Proving Temple's hypothesis for ¹A₁, ³A₁ and ³B₂ in LiH₆⁷⁺ (regular heptagon, R = 1.5 bohr)

Two electrons move in the continuum around fixed nuclei: Li, H(1), H(2), H(3), H(4), H(5) and H(6) go round a regular heptagon of side R, where R = 1.5. In atomic units Ĥ = h₁ + h₂ + 1/r₁₂, with h = −∇²/2 − 3/r_Li − 1/r_H(1) − 1/r_H(2) − 1/r_H(3) − 1/r_H(4) − 1/r_H(5) − 1/r_H(6). Energies omit the nuclear repulsion, 5·1/1.5 + 2·3/1.5 + 5·1/2.703 + 2·3/2.703 + 5·1/3.37 + 2·3/3.37 ≈ 14.667. The point group is C2v, with Li at (0, 0, 1.34), H(1) at (0, 1.35, 0.69), H(2) at (0, 1.69, −0.77) and H(3) at (0, 0.75, −1.94) and the others placed by symmetry. In each of the sectors ¹A₁ (totally symmetric), ³A₁ and ³B₂ (transforming like y), the levels are E₀ ≤ E₁ ≤ …, with each multiplet counted once. How much repulsion must a bound on E₁ keep for Temple's inequality to bound E₀?

Bounds are rounded outwards (lower ones and ρ down, upper ones up). Gaps and widths come from the printed numbers, and the gaps are rounded up.

For a normalized ψ of K symmetrized correlated Gaussians, λ = ⟨Ĥ⟩ is an upper bound and r = (Ĥ − λ)ψ is the residual. If λ < ρ ≤ E₁, then (Ĥ − E₀)(Ĥ − ρ) ≥ 0, which gives Temple's E₀ ≥ λ − ‖r‖²/(ρ − λ). Even with half its kinetic energy, h is certified to stay above −15.1. So with T the electrons' kinetic energy and any s > 0, Ĥ + c ≥ (T + s)/2 for c = 30.2 + s/2. Dividing the product by Ĥ + c discounts the residual's short wavelengths, and gives the weighted bound E₀ ≥ λ − μ(ρ + c)/(ρ − λ) for a certified μ ≥ 2⟨r|(T + s)⁻¹|r⟩. Both norms are rounded up far enough to cover the rounding of λ.

The states of h below −1.95 are counted by the eigenvalues above 1 of its Birman–Schwinger kernel. Expanding that in 1995 Sturmians, with a bound on the rest, shows that eigenvalue number 25 is at most 0.991, so there are only 24: 10×a₁ + 7×b₂ + 5×b₁ + 2×a₂. Gaussian orbitals |i⟩ approximate those, and 3×a₁ + b₁ + 2×b₂ more, marked °, allow for correlation. Bounds on their residuals prove h ≥ Σ eᵢ|i⟩⟨i| − 1.95(1 − P), where P projects on all 30. These are the main ones used below, with their radius about the centre of charge, their mean inverse distance from each kind of centre (which shows where they sit) and their e:

orbital | √⟨r²⟩ | ⟨1/r_Li⟩ | ⟨1/r_H(1)⟩ | ⟨1/r_H(2)⟩ | ⟨1/r_H(3)⟩ | e
1a₁ | 1.43 | 2.98 | 0.68 | 0.38 | 0.30 | −7.194
2a₁ | 1.51 | 0.70 | 0.68 | 0.60 | 0.52 | −4.446
1b₂ | 1.69 | 0.70 | 0.89 | 0.54 | 0.37 | −4.281
3a₁ | 1.95 | 0.55 | 0.56 | 0.51 | 0.82 | −3.799
2b₂ | 2.0 | 0.52 | 0.53 | 0.71 | 0.58 | −3.553
4a₁ | 2.1 | 0.73 | 0.62 | 0.47 | 0.34 | −3.337
5a₁ | 2.3 | 0.62 | 0.48 | 0.63 | 0.48 | −3.038
6a₁ | 2.3 | 0.57 | 0.56 | 0.43 | 0.51 | −2.828
3b₂ | 2.3 | 0.51 | 0.49 | 0.49 | 0.66 | −2.734
4b₂ | 2.8 | 0.46 | 0.50 | 0.42 | 0.32 | −2.457
8a₁ | 2.6 | 0.52 | 0.42 | 0.43 | 0.43 | −2.270
6b₂ | 2.9 | 0.39 | 0.42 | 0.40 | 0.34 | −2.050
7b₂ | 3.2 | 0.37 | 0.39 | 0.38 | 0.37 | −2.004
11a₁° | 2.5 | 0.89 | 0.47 | 0.58 | 0.62 | −1.729
8b₂° | 2.4 | 0.97 | 0.71 | 0.41 | 0.45 | −1.317

Without repulsion a configuration has its bare energy, the sum of its e. A state with an electron outside P is only known to lie above −7.194 − 1.95 = −9.144, a ceiling on every bound from these orbitals. Bazley's projection restores part of the repulsion: by Cauchy–Schwarz, 1/r₁₂ is at least the operator that is (Q r₁₂ Q)⁻¹ on a set Q of configurations and 0 elsewhere, so that replacement lowers every level. A bound is set either by an eigenvalue of the matrix inside Q or by something left outside. Q starts from the lowest two configurations. Each later step adds the lowest one outside if that holds the bound down, and otherwise the one that gains most at that step. The first few give a certificate: with their bare energies D on a diagonal and a rounded matrix M ≥ Q r₁₂ Q, completing squares in D + M⁻¹ − x leaves as many negative ones as there are eigenvalues below x. That is done with the exact M⁻¹ and shown rounded, without terms under 0.0005, and rounding M and x can leave it a little below the table's row for the same configurations. The conclusions use each table's last row, and not these short certificates. Each table also shows how far below λ the two bounds on E₀ fall with that ρ, rounded up.

¹A₁ has 13·14/2 (a₁⊗a₁) + 9·10/2 (b₂⊗b₂) + 6·7/2 (b₁⊗b₁) + 2·3/2 (a₂⊗a₂) = 160 configurations. With K = 256 (100 s), λ = −12.6767941, ‖r‖² = 0.299, s = 10, c = 35.2 and μ = 1.40×10⁻⁶.

added to Q | its bare energy | ρ set by | ρ | ρ − λ | Temple gap | weighted gap
nothing |  | 1a₁ 2a₁ | −11.640 | 1.0367941 | 0.289 | 0.0000319
(1a₁)² | −7.194 − 7.194 = −14.388 | 1a₁ 2a₁ | −11.640 | 1.0367941 | 0.289 | 0.0000319
1a₁ 2a₁ | −7.194 − 4.446 = −11.640 | Q's matrix | −11.120 | 1.5567941 | 0.193 | 0.0000217
1a₁ 3a₁ | −7.194 − 3.799 = −10.993 | Q's matrix | −11.109 | 1.5677941 | 0.191 | 0.0000216
1a₁ 4a₁ | −7.194 − 3.337 = −10.531 | Q's matrix | −11.103 | 1.5737941 | 0.190 | 0.0000215
1a₁ 5a₁ | −7.194 − 3.038 = −10.232 | Q's matrix | −11.100 | 1.5767941 | 0.190 | 0.0000214
1a₁ 8a₁ | −7.194 − 2.270 = −9.464 | Q's matrix | −11.097 | 1.5797941 | 0.190 | 0.0000214
all 160 |  | Q's matrix | −11.080 | 1.5967941 | 0.188 | 0.0000212

Dropping the repulsion already gives ρ > λ. For the first three, with x = −11.11:

rows of M | rows of M⁻¹, to four decimals | diagonal of D + M⁻¹ − x
0.738  −0.166  −0.109 | 1.4013  0.1456  0.0918 | −1.8767
−0.166  1.986  −0.616 | 0.1456  0.5579  0.1361 | 0.0279
−0.109  −0.616  2.642 | 0.0918  0.1361  0.4140 | 0.5310

The quadratic form is about −1.877(v₁ − 0.078v₂ − 0.049v₃)² + 0.536(v₃ + 0.267v₂)² + 0.0009v₂². Outside Q nothing is below 1a₁ 4a₁ at −10.531, so E₁ ≥ −11.11, against the table's −11.109.

³A₁ has 13·12/2 (a₁⊗a₁) + 9·8/2 (b₂⊗b₂) + 6·5/2 (b₁⊗b₁) + 2·1/2 (a₂⊗a₂) = 130 configurations. With K = 256 (86 s), λ = −11.103205, ‖r‖² = 0.358, s = 10, c = 35.2 and μ = 1.84×10⁻⁵.

added to Q | its bare energy | ρ set by | ρ | ρ − λ | Temple gap | weighted gap
nothing |  | 1a₁ 3a₁ | −10.993 | 0.110205 | 3.25 | 0.004042
1a₁ 2a₁ | −7.194 − 4.446 = −11.640 | 1a₁ 3a₁ | −10.993 | 0.110205 | 3.25 | 0.004042
1a₁ 3a₁ | −7.194 − 3.799 = −10.993 | Q's matrix | −10.571 | 0.532205 | 0.673 | 0.000852
1a₁ 6a₁ | −7.194 − 2.828 = −10.022 | Q's matrix | −10.561 | 0.542205 | 0.661 | 0.000837
1a₁ 8a₁ | −7.194 − 2.270 = −9.464 | Q's matrix | −10.557 | 0.546205 | 0.656 | 0.000831
1a₁ 5a₁ | −7.194 − 3.038 = −10.232 | Q's matrix | −10.551 | 0.552205 | 0.649 | 0.000822
1a₁ 11a₁° | −7.194 − 1.729 = −8.923 | Q's matrix | −10.549 | 0.554205 | 0.646 | 0.000819
all 130 |  | Q's matrix | −10.538 | 0.565205 | 0.634 | 0.000803

Dropping the repulsion already gives ρ > λ. For the first three, with x = −10.563:

rows of M | rows of M⁻¹, to four decimals | diagonal of D + M⁻¹ − x
2.05  −0.58  0.00 | 0.5210  0.1174  0.0247 | −0.5560
−0.58  2.68  −0.50 | 0.1174  0.4148  0.0871 | −0.0152
0.00  −0.50  2.38 | 0.0247  0.0871  0.4385 | 0.9795

The quadratic form is about 0.979(v₃ + 0.025v₁ + 0.089v₂)² − 0.557(v₁ − 0.207v₂)² + 0.0009v₂². Outside Q nothing is below 1a₁ 4a₁ at −10.531, so E₁ ≥ −10.563, against the table's −10.561.

³B₂ has 13·9 (a₁⊗b₂) + 6·2 (b₁⊗a₂) = 129 configurations. With K = 256 (87 s), λ = −10.859243, ‖r‖² = 0.358, s = 10, c = 35.2 and μ = 1.38×10⁻⁵.

added to Q | its bare energy | ρ set by | ρ | ρ − λ | Temple gap | weighted gap
nothing |  | 1a₁ 2b₂ | −10.747 | 0.112243 | 3.19 | 0.003007
1a₁ 1b₂ | −7.194 − 4.281 = −11.475 | 1a₁ 2b₂ | −10.747 | 0.112243 | 3.19 | 0.003007
1a₁ 2b₂ | −7.194 − 3.553 = −10.747 | Q's matrix | −10.313 | 0.546243 | 0.656 | 0.000629
1a₁ 3b₂ | −7.194 − 2.734 = −9.928 | Q's matrix | −10.300 | 0.559243 | 0.641 | 0.000615
1a₁ 6b₂ | −7.194 − 2.050 = −9.244 | Q's matrix | −10.296 | 0.563243 | 0.636 | 0.000611
1a₁ 7b₂ | −7.194 − 2.004 = −9.198 | Q's matrix | −10.293 | 0.566243 | 0.633 | 0.000608
1a₁ 8b₂° | −7.194 − 1.317 = −8.511 | Q's matrix | −10.290 | 0.569243 | 0.629 | 0.000604
all 129 |  | Q's matrix | −10.274 | 0.585243 | 0.612 | 0.000588

Dropping the repulsion already gives ρ > λ. For the first three, with x = −10.301:

rows of M | rows of M⁻¹, to four decimals | diagonal of D + M⁻¹ − x
1.799  −0.477  −0.087 | 0.5899  0.1205  0.0443 | −0.5841
−0.477  2.547  −0.575 | 0.1205  0.4369  0.0960 | −0.0091
−0.087  −0.575  2.725 | 0.0443  0.0960  0.3886 | 0.7616

The quadratic form is about 0.762(v₃ + 0.058v₁ + 0.126v₂)² − 0.587(v₁ − 0.196v₂)² + 0.0013v₂². Outside Q nothing is below 1a₁ 4b₂ at −9.651, so E₁ ≥ −10.301, against the table's −10.300.

Below, E₀ is enclosed by λ and the smallest gap. Separate Ritz calculations bound E₁ from above. The width of E₀'s enclosure is given relative to the ionization energy (the ion's ground energy, from a separate trial function, less this level's upper bound: −7.185 + 12.676 = 5.491 for ¹A₁, −7.185 + 11.103 = 3.918 for ³A₁, −7.185 + 10.859 = 3.674 for ³B₂).

sector | leading configurations of E₀ → E₁ (uncertified) | E₀ | width | E₁ | E₁ − E₀
¹A₁ | (1a₁)² (96%) → 1a₁ 2a₁ (84%) | [−12.6768153, −12.6767941] | 0.00039% | [−11.08, −11.044] | [1.596, 1.633]
³A₁ | 1a₁ 2a₁ (93%) → 1a₁ 3a₁ (91%) | [−11.104008, −11.103205] | 0.020% | [−10.538, −10.508] | [0.565, 0.597]
³B₂ | 1a₁ 1b₂ (94%) → 1a₁ 2b₂ (91%) | [−10.859831, −10.859243] | 0.016% | [−10.274, −10.247] | [0.585, 0.613]

The second Ritz value of ψ's Gaussians, −11.037 in ¹A₁, is above E₁ and would be a false ρ. The lowest triplet is ³A₁, as the same methods give ³B₂ ≥ −10.859831, ³B₁ ≥ −10.109 and ³A₂ ≥ −9.491.